The 0–0 Franck–Condon factor for ⁸⁵Rb¹⁶O⁻ → ⁸⁵Rb¹⁶O

In the photodetachment of ⁸⁵Rb¹⁶O⁻, each electronic state has a vibrational Hamiltonian H = −B d²/dρ² + V on ρ = r/rₑ > 0, where r is the bond length and z = 1 − 1/ρ. In cm⁻¹, for the reduced mass 13.46 u, without rotation or electron spin:

⁸⁵Rb¹⁶O⁻ (³Π): rₑ = 2.632 Å, B = 0.1808, V = 100900z² − 140000z³ − 17000z⁴ − 228000z⁵ + 1900000z⁶, fitted to CCSD(T)/def2-TZVPPD energies from 2.31 to 3.27 Å.
⁸⁵Rb¹⁶O (²Π): rₑ = 2.498 Å, B = 0.2007, V = 146000z² − 172000z³ − 35000z⁴ − 133000z⁵ + 2700000z⁶, fitted to CCSD(T)/def2-TZVPP energies from 2.21 to 3.01 Å.

Outside those ranges each V is only made to keep a single well. These rounded numbers define the problem. Use energy bounds to enclose q, the squared overlap in r of the two exact ground states. All claims are about this model, not about experiment.

Bounds, including any figure marked "at least", are rounded outwards (lower ones down, upper ones up), with Eckart's ε − L and α rounded up, and β − L down. Percentages, ratios and ⟨V⟩ (as ε less the kinetic energy) come from the printed numbers, but ε − L for several functions does not.

If a trial state has energy ε, and L ≤ E₀ and ε < β ≤ E₁, then Eckart's inequality limits its angle α from the ground state: sin²α ≤ (ε − L)/(β − L), in radians. A better L is Temple's, ε − σ²/(β − ε), where σ² is the energy variance. Kratzer's potential D(z − η)² supplies a first L, and β, through its levels D(1 − η)²(1 − g/n²), with g = D/B and n = v + ½ + √(g + ¼).

For ⁸⁵Rb¹⁶O⁻, V ≥ 66740(z − 0.00035)² − 0.03 (g = 369140) gives L = 109.6, and V ≥ 67000(z − 0.001)² − 1 gives β = 327.3. The state ρ^746.05 exp(−744ρ) has kinetic energy 0.1808·744²/1491.1 = 67.118 and ⟨V⟩ ≈ 67.520, so ε ≤ 134.638. Then sin²α ≤ 25.1/217.7, and α ≤ 0.347. Its energy variance is 36.32, so Temple's bound is L = 134.449, which gives sin²α ≤ 0.189/192.8 and α ≤ 0.0314. On a grid, uncertified, α = 0.0075.

For ⁸⁵Rb¹⁶O, V ≥ 108950(z − 0.0003)² − 0.04 (g = 542850) gives L = 147.6, and V ≥ 109000(z − 0.0008)² − 1 gives β = 440.7. The state ρ^851.9 exp(−850ρ) has kinetic energy 0.2007·850²/1702.8 = 85.157 and ⟨V⟩ ≈ 85.619, so ε ≤ 170.776. Then sin²α ≤ 23.2/293.1, and α ≤ 0.286. Its energy variance is 36.43, so Temple's bound is L = 170.640, which gives sin²α ≤ 0.136/270.0 and α ≤ 0.0225. On a grid, uncertified, α = 0.0059.

In r the trial states decay as exp(−282.67477r) and exp(−340.27222r), and peak at 2.6393 and 2.5036 Å. With I(n, k) = Γ(n)/kⁿ their overlap is

I(1598.95, 622.94699)/√(I(1493.1, 565.34954)·I(1704.8, 680.54444)) ≈ 0.57332 ≈ cos 0.96025.

Angles between states obey the triangle inequality, so with Temple's bounds the exact states are 0.96025 ± 0.0539 apart, and 0.27 ≤ q ≤ 0.39. The table's later rows mix in neighbouring powers of ρ, equally on both sides, and θ is the angle between the two trial states.

functions | L from | ε − L of ⁸⁵Rb¹⁶O⁻ | α of ⁸⁵Rb¹⁶O⁻ | ε − L of ⁸⁵Rb¹⁶O | α of ⁸⁵Rb¹⁶O | θ | q | width/0.329102 | time
1 | Kratzer | 25.1 | 0.347 | 23.2 | 0.286 | 0.9602 | [0.00, 0.90] | 273% | –
1 | Temple | 0.189 | 0.0314 | 0.136 | 0.0225 | 0.96025 | [0.27, 0.39] | 36% | 7 ms
3 | Temple | 0.189 | 0.0314 | 0.135 | 0.0224 | 0.96064 | [0.27, 0.38] | 33% | 7 ms
5 | Temple | 0.000179 | 0.000964 | 7.58×10⁻⁵ | 0.000530 | 0.959861 | [0.3276, 0.3305] | 0.88% | 10 ms
7 | Temple | 2.97×10⁻⁶ | 0.000125 | 9.47×10⁻⁷ | 5.93×10⁻⁵ | 0.9598540 | [0.32888, 0.32924] | 0.11% | 20 ms
9 | Temple | 1.72×10⁻⁷ | 2.99×10⁻⁵ | 3.67×10⁻⁸ | 1.17×10⁻⁵ | 0.95985355 | [0.329023, 0.329102] | 0.024% | 30 ms

Three functions gain almost nothing over one. From 1 to 9 functions the sum of Temple's two gaps shrinks 1600000-fold, but that of the angles, which go as their square roots, only 1300-fold. In the last row ⁸⁵Rb¹⁶O⁻ contributes 72% of the total. Harmonic states exp(−a(r − rₑ)²/2), with a₁ = 107.839 and a₂ = 136.684 Å⁻² and centres 0.134 Å apart, would give q = [2√(a₁a₂)/(a₁ + a₂)]·exp(−0.134²a₁a₂/(a₁ + a₂)) ≈ 0.33642, too high by at least 0.0073. In the Franck–Condon approximation, at least 67.0% of the transitions leave ⁸⁵Rb¹⁶O vibrationally excited. The nine functions put the zero-point energies in [134.59319, 134.59320] and [170.73987, 170.73988], so it changes by an amount in [36.14667, 36.14669] cm⁻¹.

Gaps and ratios use the printed bounds unless stated. Intermediate decimals and uncertified values are each rounded from full precision.